Temple's bound or Lehmann's? Two empty orbitals and three lone pairs of formic anhydride with its C4–O5 bond stretched to 2.40 Å

Formic anhydride (C₂H₂O₃, SMILES O=COC=O, with its heavy atoms numbered from the left), with its C4–O5 bond stretched from 1.18 to 2.40 Å. It lies in the xy plane. We keep 6 electrons in 5 localized RHF/6-31G orbitals, and freeze the other 32. Filled in the mean field: 1 = s(O5), 2 = sp(C4), 3 = pz(O5). Empty: 4 = pz(C4), 5 = p(O5).
H = Σ h_pq E_pq + ½ Σ (pq|rs) (E_pq E_rs − δ_qr E_ps), where E_pq = a†_p↑ a_q↑ + a†_p↓ a_q↓. It is defined by these rounded integrals, in millihartree, with h_pq = h_qp and (pq|rs) = (qp|rs) = (rs|pq). Any others are small, and are set to zero.
h11 = −3911, h22 = −2304, h33 = −3225, h44 = −1704, h55 = −3186, h12 = −72, h15 = −91, h25 = −287, h34 = 67
(11|11) = 796, (11|22) = 290, (11|33) = 764, (11|44) = 209, (11|55) = 744, (22|22) = 640, (22|33) = 285, (22|44) = 519, (22|55) = 333, (33|33) = 791, (33|44) = 209, (33|55) = 695, (44|44) = 580, (44|55) = 244, (55|55) = 755
(12|12) = 8, (13|13) = 156, (15|15) = 148, (23|23) = 3, (24|24) = 70, (25|25) = 53, (35|35) = 38, (45|45) = 5
(11|15) = −5, (11|25) = 109, (11|34) = −29, (22|12) = 3, (22|15) = 47, (22|25) = −89, (22|34) = 10, (33|12) = 3, (33|15) = 5, (33|25) = 99, (33|34) = −31, (44|15) = 30, (44|25) = −84, (44|34) = 13, (55|12) = 5, (55|15) = 12, (55|25) = 100, (55|34) = −24
(12|15) = 33, (12|25) = 3, (13|14) = −9, (13|24) = 6, (13|35) = 4, (14|24) = −3, (15|25) = −4, (23|24) = 5, (23|35) = 9, (24|45) = −18, (25|34) = −8

The aim is a narrow proved window on the lowest singlet level of one symmetry. The exact low levels and their states were computed first, by diagonalization. No proof relies on them, but they were used to pose the problem, and help to choose the symmetry, where to start, which bounds to try or keep and when to stop. A ket such as |2udud⟩ is the normalized, spin-adapted configuration with those occupations n1, n2, …, where u and d are single electrons that raise and lower the running spin by ½ (Condon–Shortley phases, creators in orbital order). Numbers are shown rounded, so 0.00 need not be exactly zero, and bounds are rounded outwards. Any number whose inputs aren't all shown comes from unrounded values, and a list of the lowest or largest may stop within a tie.

Setting up
Every term of H conserves the parity of n3 + n4. E₁ ≤ E₂ ≤ … are the levels of H on the 28 singlet configurations of 6 electrons with n3 + n4 even.
Measure energies from ⟨22200|H|22200⟩ = 2h11 + 2h22 + 2h33 + (11|11) + (22|22) + (33|33) + 4(11|22) + 4(11|33) + 4(22|33) − 2(12|12) − 2(13|13) − 2(23|23) = −2·3911 − 2·2304 − 2·3225 + 796 + 640 + 791 + 4·290 + 4·764 + 4·285 − 2·8 − 2·156 − 2·3 = −11631. The mean field of |22200⟩, F_pq = h_pq + Σ_r n_r [(pq|rr) − ½(pr|rq)], has F11 = −1171, F22 = −525, F33 = −495, F44 = 100, F55 = 119 and F12 = −63, with the rest at most 2 in size.
The lowest diagonal energies:
  |22200⟩ at 0
  ⟨22002|H|22002⟩ = 2F55 − 2F33 + (33|33) + (55|55) − 4(33|55) + 2(35|35) = 2·119 + 2·495 + 791 + 755 − 4·695 + 2·38 = 70 (pz(O5)² → p(O5)²)
  |2udud⟩ at 100.5, |2uudd⟩ at 245.5

A trial state for E₁
Let ψ be the normalized lowest state in a trial space of selected configurations, with the mean μ (an upper bound), the residual r = (H − μ)ψ and the variance σ² = |r|². Select |22200⟩. Then μ = 0.0 and σ² = 31400. Adding a configuration f, with residual r and Δ = H_ff − μ, should lower μ by the second-order gain √(Δ²/4 + r²) − Δ/2 ≈ r²/Δ. Each addition cancels its share of σ², but brings new residuals.
Candidates to add:
  |22002⟩: r = 38, Δ = 70, gain 17, share 5%
  |20220⟩ (sp(C4)² → pz(C4)²): r = 70, Δ = 534, gain 9.0, share 16%
  |20202⟩ (sp(C4)² → p(O5)²): r = 53, Δ = 1457, gain 1.9, share 9%
  |02202⟩ (s(O5)² → p(O5)²): r = 148, Δ = 1451, gain 15, share 70%
Add |22002⟩, |20220⟩ and |02202⟩, the best three of these for μ. Then μ = −29.5 and σ² = 4180. Choosing by share gives μ = −25.4, σ² = 1970. If the first level is E and the second is at least β > μ, then ⟨(H − E)(H − β)⟩ ≥ 0 gives Temple's bound E ≥ μ − σ²/(β − μ), whose last term is the loss.

How many states to follow
The eigenvalues θ₁ ≤ θ₂ ≤ … of H in a trial space of selected configurations (Ritz values) bound the levels from above. Their unit vectors φ_k, with the largest coefficient positive, have residuals r_k = (H − θ_k)φ_k outside that space. Select |22200⟩, |22002⟩, |2udud⟩, |22ud0⟩, |20220⟩, |02202⟩, |2uudd⟩ and |20ud2⟩. Their matrix's lower triangle:
  |22200⟩: 0
  |22002⟩: 38, 70
  |2udud⟩: 8, 0, 100.5
  |22ud0⟩: 2.83, 0, 149.9, 386
  |20220⟩: 70, 0, 0, −7.1, 534
  |02202⟩: 148, 156, 0, 0, 0, 1451
  |2uudd⟩: −13.86, 0, 47.63, −193.5, 0, 0, 245.5
  |20ud2⟩: 0, 7.1, −41, 53, 0, 0, 4.9, 573
The lowest Ritz values are −42.3, −22.1, 58.0 and 216.7, and |r₁|² = 6080. As no β can pass θ₂, Temple's bound for φ₁ must lose at least 6080/20.2 = 300. Lehmann's bound is Temple's for m states at once. If level m + 1 is at least β > θ_m, then levels 1 to m are at least the eigenvalues, in order, of the matrix L_kl = θ_k δ_kl − r_k·r_l/√((β − θ_k)(β − θ_l)).
Up to E₅, the exact levels have gaps of over 25 above E₂, E₃ and E₄. A proof was sought for each. To show Lehmann's bound, the gap above E₂ was picked, by comparing the results for two or more states. So follow two states.

A lower bound on E₃
Onsager's argument, a short sum of squares and the bootstrap with a penalty were tried first, without success. Gershgorin's theorem, with positive weights w, comes from a square (w_g c_f ± w_f c_g)² in the amplitudes of each two coupled configurations. Outside a chosen model space, it puts H above the diagonal matrix G_f = H_ff − R_f/w_f, with R_f = Σ |H_fg| w_g over the others outside. If the model space has m configurations, then by min-max level m + 1 is at least the lowest row G_f.
Take |22200⟩ and |22ud0⟩ as the model space. Equal weights give:
  |22002⟩: 70 − (156 to |02202⟩ + 70 to |20022⟩ + 25.5 to |2u02d⟩ + 66.8 to 9 others) = −248.3
  |2udud⟩: 100.5 − (57.5 to |u2dud⟩ + 48 to |2uudd⟩ + 41 to |20ud2⟩ + 112 to 12 others) = −158
  |2u02d⟩: 872 − (482 to |22020⟩ + 215 to |20022⟩ + 156 to |0u22d⟩ + 214 to 10 others) = −195
The other 23 rows are at least −98. So E₃ ≥ −249. No weights can lift every row above a configuration's second-order energy, the lowest root of t = H_ff − Σ H_fg²/(H_gg − t), since each neighbour g needs w_g ≥ |H_fg| w_f/(H_gg − t). The lowest root, for |22002⟩, is t = 70 − 156²/(1451 − t) − 70²/(642 − t) − 25²/(872 − t) − … = 43. The true limit for weights is 34 (computed), the lowest level outside the model space if every coupling is made negative. To reach a target t, start at w = 1 and keep raising each weight to the first whole number above R_f/(H_ff − t).
Take the target t = 30, which bisection finds to be the highest multiple of 10 that weights of up to 99 reach. Six rows fall short, the worst needing 318.3/40 = 8.0 for |22002⟩, 258/70.5 = 3.7 for |2udud⟩ and 515/387 = 1.3 for |2u20d⟩. The weights settle at 67 for |22002⟩; 21 for |2udud⟩; 13 for |20022⟩; 10 for |2uudd⟩; 9 for |2u20d⟩ and |2u02d⟩; 8 for |02202⟩; 2 to 5 for 14 more; 1 elsewhere. For example:
  |22002⟩: 70 − (156·8 to |02202⟩ + 70·13 to |20022⟩ + 508 to 10 others)/67 = 30
  |2udud⟩: 100.5 − (48·10 to |2uudd⟩ + 26·9 to |2u20d⟩ + 718 to 13 others)/21 = 32
So E₃ ≥ 30.

Trial states for E₁
Select |22200⟩, |22002⟩, |2udud⟩, |22ud0⟩, |20220⟩, |02202⟩, |2uudd⟩ and |20ud2⟩, and follow two states. Then θ = (−42.3, −22.1) and |r|² = (6080, 5850). Here φ₁ = 0.60|22200⟩ − 0.57|2udud⟩ + 0.38|2uudd⟩ + 0.37|22ud0⟩ + …; φ₂ = 0.74|22200⟩ + 0.46|2udud⟩ − 0.31|22ud0⟩ − 0.27|2uudd⟩ + …. With β = 30, L11 = −42.3 − 6080/72.3 = −126.4, L22 = −22.1 − 5850/52.1 = −134.4 and L12 = 2150/√(72.3·52.1) = 35. Its eigenvalues give E₁ ≥ −166 and E₂ ≥ −96. From here, aim for a window of at most 2 on E₁.
Large residuals:
  |22020⟩: H_ff = 1725, r₁ = 14, r₂ = −0.31·65 + 0.27·14 + 0.46·8 − 0.23·5 + … = −14
  |2u20d⟩: H_ff = 417, r₁ = −28, r₂ = 0.46·26 + 0.27·33 + 0.31·16 + 0.23·13 + … = 30
  |2u02d⟩: H_ff = 872, r₁ = 5.3, r₂ = −0.46·16 − 0.23·25 + 0.31·16 − 0.27·15 + … = −14
  |20202⟩: H_ff = 1457, r₁ = 27, r₂ = 0.74·53 − 0.064·86 + 0.27·14 + 0.46·8 + … = 40
  |20022⟩: H_ff = 642, r₁ = −0.14·70 − 0.38·14 − 0.57·8 − 0.068·38 + … = −20, r₂ = −14
  |u2udd⟩: H_ff = 1154, r₁ = 0.38·50.5 + 0.37·37 − 0.57·0.87 + 0.072·3.7 = 33, r₂ = −25
  |u2dud⟩: H_ff = 1290, r₁ = −0.57·57.5 − 0.37·16 + 0.38·0.87 − 0.072·2.1 = −39, r₂ = 31
  |02ud2⟩: H_ff = 1922, r₁ = 0.37·148 − 0.38·40 − 0.57·23 + 0.14·13 + … = 28, r₂ = −21
  |00222⟩: H_ff = 2033, r₁ = −14, r₂ = −0.098·148 − 0.051·70 + 0.064·13 = −17
This step's goal is to bring the window on E₁ below 1.8. Steps of up to six configurations were tried, but the best of each size falls short of that. The step taken has one more, so as not to split a near-tie in the estimates. Add all but |2u02d⟩ and |00222⟩, the best seven of these for the window on E₁. Then θ = (−48.7, −26.0) and |r|² = (421, 1100). With β = 30, L11 = −48.68 − 421/78.7 = −54.0, L22 = −26.0 − 1103/56.0 = −45.7 and L12 = 113/√(78.7·56.0) = 1.7. Its eigenvalues give E₁ ≥ −54.4 and E₂ ≥ −45.4. Choosing by |r₁| gives θ = (−48.5, −26.0), |r|² = (630, 906), E₁ ≥ −56.7. Choosing by |r₂| gives θ = (−48.2, −25.8), |r|² = (758, 900), E₁ ≥ −58.4.
Large residuals:
  |2u02d⟩: H_ff = 872, r₁ = −4.7, r₂ = −22
  |u220d⟩: H_ff = 842, r₁ = −5.0, r₂ = −1.1
  |ud220⟩: H_ff = 1388, r₁ = −9.4, r₂ = 11
  |ud202⟩: H_ff = 1034, r₁ = −11, r₂ = 7.9
  |udud2⟩: H_ff = 827.5, r₁ = −7.8, r₂ = −2.7
  |00222⟩: H_ff = 2033, r₁ = 6.8, r₂ = −15
This step's goal is to bring the window on E₁ below 1.84. Steps of fewer configurations were tried first, but the best of each size falls short of that. Add all but |u220d⟩ and |00222⟩, the best four of these for the window on E₁. Then θ = (−48.96, −26.86) and |r|² = (139, 310). With β = 30, L11 = −48.96 − 138.5/79.0 = −50.71, L22 = −26.86 − 310/56.9 = −32.3 and L12 = 70.8/√(79.0·56.9) = 1.1. Its eigenvalues give E₁ ≥ −50.78 and E₂ ≥ −32.3. Choosing by |r₁| gives θ = (−48.95, −26.27), |r|² = (112, 705), E₁ ≥ −50.85.

Result
Here φ₁ = 0.61|2udud⟩ − 0.51|22200⟩ − 0.41|22ud0⟩ − 0.41|2uudd⟩ + …; φ₂ = 0.80|22200⟩ + 0.38|2udud⟩ − 0.27|22002⟩ − 0.27|22ud0⟩ + ….
So E₁ lies in [−50.78, −48.96], a window of 1.82. Also E₂ lies in [−32.3, −26.86]. Diagonalization gives E₁ = −49.04, E₂ = −27.0 and E₃ = 45 (computed). Even with the exact E₂ as β, Temple's bound for φ₁ would lose 139/22 = 6.3.